Positive kernels for the spin-½ chain with Ising couplings 1/r³, a transverse field and short-range Ising bonds

Each site n ∈ ℤ has a spin Sₙ of length ½ (ħ = 1), and

H = Σₙ Σᵣ J(r) SˣₙSˣₙ₊ᵣ + Σₙ [−0.75 Sᶻₙ + 0.5 SˣₙSˣₙ₊₁],

with J(r) = 1/r³ for every r ≥ 1. Bound the ground-state energy per site, e, with no cut-off on the range.

Bounds are rounded outwards (lower ones down, upper ones up), and each term of a lower bound, such as the self-energy, is rounded down. Gaps and percentages come from the printed numbers.

For a block of ℓ adjacent spins with total spin T, let Q(ℓ) = (Tˣ)² ≥ 0. Summed over positions, it holds each pair at distance r < ℓ with weight 2(ℓ − r), and each (Sˣₙ)² with weight ℓ. Since J = 1, 1/8, 1/27, 1/64, 1/125, 1/216, … is convex, the numbers a(ℓ) = [J(ℓ − 1) − 2J(ℓ) + J(ℓ + 1)]/2 are positive: a(4) ≈ 0.00689, a(5) ≈ 0.00213, a(6) ≈ 0.000828, a(7) ≈ 0.000376, …. Per site, the sum of a(ℓ)Q(ℓ) over ℓ ≥ 4 is ½G(0) (Sˣₙ)² + Σᵣ G(r) SˣₙSˣₙ₊ᵣ, where G equals J for r ≥ 3 and continues inwards along a straight line, G(2) = 101/1728, G(1) = 23/288 and G(0) = 175/1728. G is called a positive kernel because this operator is nonnegative. Odd blocks have half-integer spin and Q ≥ 1/4, so it is even at least (1/4)[a(5) + a(7) + …] ≥ 0.0006.

Taking that operator out of H leaves J − G = 265/288 at r = 1 and 115/1728 at r = 2, the short-range terms, and the self-energy −(175/3456) (Sˣₙ)² = −175/13824. Apart from that constant, this is the sum of the translates of

K = (409/576) (Sˣ₁Sˣ₂ + Sˣ₂Sˣ₃) + (115/1728) Sˣ₁Sˣ₃ − (1/4) (Sᶻ₁ + Sᶻ₂ + Sᶻ₃),

and so at least K's lowest level per site. The sectors of K begin at −0.48855 for even parity of the number of steps down from all spins up and −0.405 for odd. So e ≥ −0.4886 − 0.0127 + 0.0006 = −0.5007.

A matrix-product state of bond dimension 24, with blocks of over 49 spins bounded piecewise by Cauchy–Schwarz, gives e ≤ −0.4661. It has ⟨Q(4)⟩ = 0.43, ⟨Q(5)⟩ = 0.57, ⟨Q(6)⟩ = 0.62, ⟨Q(7)⟩ = 0.74 and ⟨Q(12)⟩ = 1.16. Its Σ a(ℓ)[⟨Q(ℓ)⟩ − min Q(ℓ)] over 4 ≤ ℓ ≤ 49 is 0.0048, which is 14% of the gap from −0.4661 down to −0.5007.

Using only blocks with ℓ ≥ 6 gives G(0), …, G(4) ≈ 0.0249, 0.0215, 0.0181, 0.0147, 0.01137, so J − G ≈ 0.9785, 0.1069, 0.0223, 0.0043. Sharing each remaining term unevenly among its copies on five spins gives

K = 0.24 Sˣ₁Sˣ₂ + 0.49925 Sˣ₂Sˣ₃ + 0.49925 Sˣ₃Sˣ₄ + 0.24 Sˣ₄Sˣ₅ + 0.06 Sˣ₁Sˣ₃ − 0.0131 Sˣ₂Sˣ₄ + 0.06 Sˣ₃Sˣ₅ + 0.01115 Sˣ₁Sˣ₄ + 0.01115 Sˣ₂Sˣ₅ + 0.0043 Sˣ₁Sˣ₅ − 0.02 Sᶻ₁ − 0.24 Sᶻ₂ − 0.23 Sᶻ₃ − 0.24 Sᶻ₄ − 0.02 Sᶻ₅.

The sectors of K begin at −0.47023 for even parity and −0.462 for odd. So e ≥ −0.4703 − 0.0032 (self-energy) + 0.0001 (odd blocks) − 0.0001 (rounding of the couplings) = −0.4735.

Below, couplings that fit in a cluster are bounded by minimizing over density matrices with equal left and right marginals. The longer ones are each set to their least value, −0.25 J(r), or absorbed in a kernel that equals J at those distances. It is the straight line, or an optimized one that may hold any squares of weighted sums of 25 adjacent spins and reweight the odd blocks. A gap is the distance to −0.4661 as a fraction of |e| ≈ 0.4661.

spins | ΣJ beyond the cluster | bond by bond | gap | straight line | gap | optimized | gap | its time
3 | 0.077 | −0.500 | 7.3% | −0.489 | 4.9% | −0.488 | 4.7% | 0.09 s
4 | 0.040 | −0.489 | 4.9% | −0.478 | 2.6% | −0.478 | 2.6% | 0.1 s
5 | 0.024 | −0.478 | 2.6% | −0.4732 | 1.5% | −0.4728 | 1.4% | 0.1 s
6 | 0.016 | −0.4747 | 1.8% | −0.4707 | 0.99% | −0.4706 | 0.97% | 0.2 s
7 | 0.012 | −0.4715 | 1.2% | −0.4693 | 0.69% | −0.4691 | 0.64% | 0.8 s

Altogether −0.4691 ≤ e ≤ −0.4661. The lower bound comes from the table's optimized entry for seven spins, by a separate certificate that is not printed. On seven spins the optimized kernel leaves a gap of 0.0030, 1.8 times smaller than the 0.0054 from bounding far bonds one by one. The kernels there, and the uncertified means of SˣₙSˣₙ₊ᵣ, are:

r | J | straight-line G | optimized G | mean with the optimized G | in the trial state
0 | – | 0.0097 | 0.0053 | – | –
1 | 1.0 | 0.0087 | 0.0035 | −0.142 | −0.133
2 | 0.13 | 0.0077 | 0.0025 | 0.112 | 0.093
3 | 0.037 | 0.0068 | 0.0020 | −0.102 | −0.072
4 | 0.016 | 0.0058 | 0.0018 | 0.102 | 0.058
5 | 0.0080 | 0.0048 | 0.0018 | −0.112 | −0.047
6 | 0.0046 | 0.0039 | 0.0021 | 0.142 | 0.039